A hexagon in the magnetic field B = 1.5

The vertices are (0, 0), (5, 0), (7, 1), (6, 3), (3, 3) and (0, 1). Bound the lowest eigenvalue λ₁ of the continuum (−i∇ − A)², with curl A = B and hard walls.

Bounds, including that on |A|, are rounded outwards (lower ones down, upper ones up). Percentages come from the printed bounds.

The flux is 1.5×16/2π = 3.82 quanta. Take A = B(0.1x − 0.7y + 0.6, 0.3x − 0.1y − 0.9).

corner | A/B | squared
(0, 0) | (0.6, −0.9) | 1.17
(5, 0) | (1.1, 0.6) | 1.57
(7, 1) | (0.6, 1.1) | 1.57
(6, 3) | (−0.9, 0.6) | 1.17
(3, 3) | (−1.2, −0.3) | 1.53
(0, 1) | (−0.1, −1) | 1.01

So |A| ≤ 1.26B, and by the triangle inequality no √λₙ moves faster than 1.26 per unit of B. If the bound so carried for level n exceeds Ritz value n − 1, Lehmann–Goerisch restores tight lower bounds below n. Each step thus spends at least one level. At B = 0, where Lehmann–Goerisch starts the chain from Liu's bound on a higher level, 1.5395 ≤ λ₁ ≤ 1.5396. Each row carries one bound to the next field, checks it against the Ritz value below it, and encloses λ₁ there.

at the old B | new B | carried bound | Ritz | λ₁
λ₂₁ ≥ 20.40 | 0.05 | (√20.40 − 0.063)² ≥ 19.83 | λ₂₀ ≤ 19.60 | 1.540 to 1.541
λ₁₉ ≥ 19.40 | 0.13 | (√19.40 − 0.1008)² ≥ 18.52 | λ₁₈ ≤ 18.27 | 1.542 to 1.544
λ₁₈ ≥ 18.08 | 0.2 | (√18.08 − 0.0882)² ≥ 17.33 | λ₁₇ ≤ 17.19 | 1.547 to 1.548
λ₁₇ ≥ 17.07 | 0.26 | (√17.07 − 0.0756)² ≥ 16.45 | λ₁₆ ≤ 16.27 | 1.553 to 1.554
λ₁₆ ≥ 16.19 | 0.28 | (√16.19 − 0.0252)² ≥ 15.98 | λ₁₅ ≤ 15.89 | 1.555 to 1.556
λ₁₅ ≥ 15.76 | 0.41 | (√15.76 − 0.1638)² ≥ 14.48 | λ₁₄ ≤ 14.36 | 1.573 to 1.574
λ₁₄ ≥ 14.31 | 0.5 | (√14.31 − 0.1134)² ≥ 13.46 | λ₁₃ ≤ 13.33 | 1.590 to 1.591
λ₁₃ ≥ 13.24 | 0.58 | (√13.24 − 0.1008)² ≥ 12.51 | λ₁₂ ≤ 12.42 | 1.608 to 1.609
λ₁₂ ≥ 12.36 | 0.64 | (√12.36 − 0.0756)² ≥ 11.83 | λ₁₁ ≤ 11.78 | 1.622 to 1.623
λ₁₁ ≥ 11.70 | 0.71 | (√11.70 − 0.0882)² ≥ 11.10 | λ₁₀ ≤ 11.01 | 1.641 to 1.642
λ₁₀ ≥ 10.94 | 0.85 | (√10.94 − 0.1764)² ≥ 9.804 | λ₉ ≤ 9.738 | 1.685 to 1.686
λ₉ ≥ 9.716 | 0.91 | (√9.716 − 0.0756)² ≥ 9.250 | λ₈ ≤ 9.174 | 1.706 to 1.707
λ₈ ≥ 9.142 | 1.1 | (√9.142 − 0.2394)² ≥ 7.751 | λ₇ ≤ 7.669 | 1.781 to 1.782
λ₇ ≥ 7.651 | 1.21 | (√7.651 − 0.1386)² ≥ 6.903 | λ₆ ≤ 6.857 | 1.831 to 1.832
λ₆ ≥ 6.836 | 1.31 | (√6.836 − 0.126)² ≥ 6.193 | λ₅ ≤ 6.143 | 1.879 to 1.880
λ₅ ≥ 6.123 | 1.49 | (√6.123 − 0.2268)² ≥ 5.052 | λ₄ ≤ 5.026 | 1.975 to 1.976
λ₄ ≥ 5.005 | 1.5 | (√5.005 − 0.0126)² ≥ 4.948 | λ₃ ≤ 3.752 | 1.98062 to 1.98068

After 17 steps with 671 quintic functions (3.2 s), 1.98062 ≤ λ₁ ≤ 1.98068, a width of 0.014% of the magnetic shift, which is about 1.98068 − 1.5395 = 0.44118. Also 2.719 ≤ λ₂ ≤ 2.720 and 3.751 ≤ λ₃ ≤ 3.752. The Landau bound λ₁ ≥ B reaches 76% of λ₁, and the diamagnetic bound, which is the field-free 1.5395, reaches 78%. Uncertified, the field-free state has the position covariance C ≈ [0.855, 0.069; 0.069, 0.282], so its shift B² det C/tr C ≈ 0.468 in the best linear gauge is 1.06 times the true one.